Weighted cluster bounds for the two-orbital Kanamori model on the square lattice of coupled ladders at n = 2

Spin-½ electrons move on an infinite two-dimensional lattice with sites A and B in each cell. Each site i also has a second orbital, labelled i′. Each cell's bonds, with the far end's cell offset in brackets, are of three types:
  α (in ladders): A–B, with t = 1, t′ = 0.2
  β (in ladders): A–A(0,1), B–B(0,1), with t = 1, t′ = 0.2
  γ (between ladders): B–A(1,0), with t = 0.8, t′ = 0.16
Each site has four bonds.

  H = Σ_bonds [−t T_ij − t′ T_i′j′] + Σ_sites [(U/2) q_i² + (U₂/2) q_i′² + U′ q_i q_i′ − J_H(2 S_i·S_i′ + (1/2) q_i q_i′ − P_ii′)],

with T_ij = Σ_σ (c†_iσ c_jσ + h.c.), q_i = n_i − 1, S_i the spin at i and P_ij = c†_i↑ c†_i↓ c_j↓ c_j↑ + h.c. Here U = 6, U₂ = 6, U′ = 3 and J_H = 1.5. There are n = 2 electrons per site, or 4 per cell, and e is the ground-state energy per site. How well do clusters of 2 to 4 sites bound e from below?

Bounds are rounded outwards (lower ones down, upper ones up), and levels are rounded down unless marked “about”. Unless stated otherwise, gaps and percentages come from the printed numbers.

Single bonds. Sharing each site's terms equally among its bonds writes H as a sum of two-site operators h.
  α, 1 per cell: h = −T_12 − 0.2 T_1′2′ + 0.75(q_1² + q_1′² + q_2² + q_2′²) + 0.5625(q_1 q_1′ + q_2 q_2′) − 0.75(S_1·S_1′ + S_2·S_2′) + 0.375(P_11′ + P_22′). With N = 0 to 8 electrons the lowest levels are 4.125, 1.8125, 0.0975, −0.9100, −1.6092, −0.9100, 0.0975, 1.8125 and 4.125.
  β, 2 per cell: the same h as α.
  γ, 1 per cell: h = −0.8 T_12 − 0.16 T_1′2′ + 0.75(q_1² + q_1′² + q_2² + q_2′²) + 0.5625(q_1 q_1′ + q_2 q_2′) − 0.75(S_1·S_1′ + S_2·S_2′) + 0.375(P_11′ + P_22′). The levels are 4.125, 2.0125, 0.4661, −0.5129, −1.2356, −0.5129, 0.4661, 2.0125 and 4.125.
The minima add, so e ≥ [−1.6092 + 2 × (−1.6092) − 1.2356]/2 = −3.0316.

Upper bounds come from trial states. Uncorrelated sites, filled at random so as to minimize just the on-site terms, have energy −0.75. A Hartree–Fock state in a doubled cell (local spins up to 0.50 per orbital, hardly any net spin) gives e ≤ −1.2167. Separate strips holding 3/4 of the bonds, in matrix-product states of bond dimension 50, give e ≤ −1.1725. A gap is the distance from a lower bound to −1.2167, relative to the energy −0.75 + 1.2167 = 0.4667 gained over the uncorrelated sites.

Anderson's clusters. Averaging a ground state over the lattice's symmetries keeps its energy and gives equivalent terms equal means. All sites are equivalent. So if a cluster operator h has the same total coefficient, for each type of term, as one cell of H, then 2e = ⟨h⟩, which is at least the lowest level λ of h over all sectors of particle number and Sᶻ. Particle–hole symmetry makes a chemical potential unnecessary. A cluster's means refer to the lowest state of h, or to a mixture if there are several. Several clusters (I, II, …) may share h, and then their λ add. In equal sharing, each of them counts once for every symmetric copy that it has per cell. The table gives the lower bound on e when each total is shared equally, and when the shares are optimized. Sites are named by position, so B10 is site B of cell (1,0).
row | sites | shape | bonds | largest sector | equal weights | optimized | gap | seconds
(a) | A00 B00 A01; B00 B01 A10 | path; path | 1α 1β; 1β 1γ | 400 | −2.2535 | −2.0121 | 170% | 2
(b) | A00 B00 B01 A10 | star | 1α 1β 1γ | 4900 | −2.2184 | −1.7607 | 117% | 190
Optimized, (a) with 3 sites beats every equal-weight row.

Number the sites as listed, from 1. Row (a) has bonds α 12, β 13 in I and β 12, γ 13 in II. In its certificate, h is the sum over rows of the coefficient times the average of the operators.
operators | equal share | mean at equal shares (uncertified) | optimized coefficient, rounded
T_ij on β bonds, total −2:
  I: T_13 | 1/2 | 1.21 | −1.11
  II: T_12 | 1/2 | 1.36 | −0.89
T_i′j′ on β bonds, total −0.4:
  I: T_1′3′ | 1/2 | 0.46 | −0.22
  II: T_1′2′ | 1/2 | 0.51 | −0.18
q_i², total 6:
  I: q_1² | 1/6 | 0.30 | 3.16
  I: q_2² | 1/6 | 0.18 | −0.11
  I: q_3² | 1/6 | 0.18 | 0.29
  II: q_1² | 1/6 | 0.28 | 2.52
  II: q_2² | 1/6 | 0.20 | 0.23
  II: q_3² | 1/6 | 0.12 | −0.09
q_i′², total 6:
  I: q_1′² | 1/6 | 0.04 | 2.96
  I: q_2′² | 1/6 | 0.02 | 0.01
  I: q_3′² | 1/6 | 0.02 | 0.36
  II: q_1′² | 1/6 | 0.04 | 2.37
  II: q_2′² | 1/6 | 0.02 | 0.29
  II: q_3′² | 1/6 | 0.01 | 0.01
q_i q_i′, total 4.5:
  I: q_1 q_1′ | 1/6 | −0.01 | 2.09
  I: q_2 q_2′ | 1/6 | −0.003 | 0.02
  I: q_3 q_3′ | 1/6 | −0.003 | 0.39
  II: q_1 q_1′ | 1/6 | −0.01 | 1.67
  II: q_2 q_2′ | 1/6 | −0.004 | 0.31
  II: q_3 q_3′ | 1/6 | −0.001 | 0.02
S_i·S_i′, total −6:
  I: S_1·S_1′ | 1/6 | 0.14 | −3.38
  I: S_2·S_2′ | 1/6 | 0.19 | 0.02
  I: S_3·S_3′ | 1/6 | 0.19 | 0.02
  II: S_1·S_1′ | 1/6 | 0.14 | −2.7
  II: S_2·S_2′ | 1/6 | 0.17 | 0.02
  II: S_3·S_3′ | 1/6 | 0.21 | 0.02
P_ii′, total 3:
  I: P_11′ | 1/6 | −0.004 | 1.42
  I: P_22′ | 1/6 | −0.002 | −0.01
  I: P_33′ | 1/6 | −0.002 | 0.25
  II: P_11′ | 1/6 | −0.003 | 1.14
  II: P_22′ | 1/6 | −0.002 | 0.2
  II: P_33′ | 1/6 | −0.0008 | 0
The terms that leave no choice add −T_12 − 0.2 T_1′2′ on I; −0.8 T_13 − 0.16 T_1′3′ on II.
With 0, 1, 2, … electrons the lowest levels are about 9.17, 3.50, −0.45, −1.72, −2.195, −2.231, −2.233, −2.231, −2.195, −1.72, −0.45, 3.50, 9.17 on I; 7.33, 2.80, −0.36, −1.37, −1.758, −1.792, −1.793, −1.792, −1.758, −1.37, −0.36, 2.80, 7.33 on II. The proved minima give e ≥ [−2.2335 − 1.7935]/2 = −2.0135. A separate certificate, not shown, has less rounded coefficients, and its own minima over all particle numbers give −2.0121. Equal weights let ⟨q_1²⟩ in I exceed ⟨q_3²⟩ in II by 0.18, and the optimum brings both to about 0.21.

Reweighting (a) gains 0.2414, or 23% of its gap at equal weights. By the unrounded bounds of separate runs, reweighting only q_i² with q_i′² gives 74% of that gain, only S_i·S_i′ gives 25%, only T_ij with T_i′j′ gives 1%, only q_i q_i′ gives 1% and only P_ii′ gives under 1%. Reweighting all but q_i² with q_i′² gives 27%, all but S_i·S_i′ gives 82%, all but T_ij with T_i′j′ gives 99%, all but q_i q_i′ gives 98% and all but P_ii′ gives 99%.

The gap 0.7954 of (a) splits among the terms of H by the difference of their uncertified means:
term | coefficient per site | mean in the bound | in the best trial state | part of the gap
T_ij on α bonds | −0.5 | 1.06330 | 0.45266 | 0.3053
T_i′j′ on α bonds | −0.1 | 0.33289 | 0.10813 | 0.0225
T_ij on β bonds | −1 | 1.10446 | 0.45879 | 0.6457
T_i′j′ on β bonds | −0.2 | 0.35861 | 0.10817 | 0.0501
T_ij on γ bonds | −0.4 | 1.06330 | 0.35983 | 0.2814
T_i′j′ on γ bonds | −0.08 | 0.33289 | 0.08644 | 0.0197
q_i² | 3 | 0.21354 | 0.10076 | −0.3383
q_i′² | 3 | 0.02218 | 0.00534 | −0.0505
q_i q_i′ | 2.25 | −0.00368 | 0.00000 | 0.0083
S_i·S_i′ | −3 | 0.17147 | 0.22220 | −0.1522
P_ii′ | 1.5 | −0.00232 | 0.00000 | 0.0035
These approximate parts add up to 0.7955.

Result: −1.7607 ≤ e ≤ −1.2167, a gap of 117%. The lower bound comes from row (b), by a separate certificate that is not shown.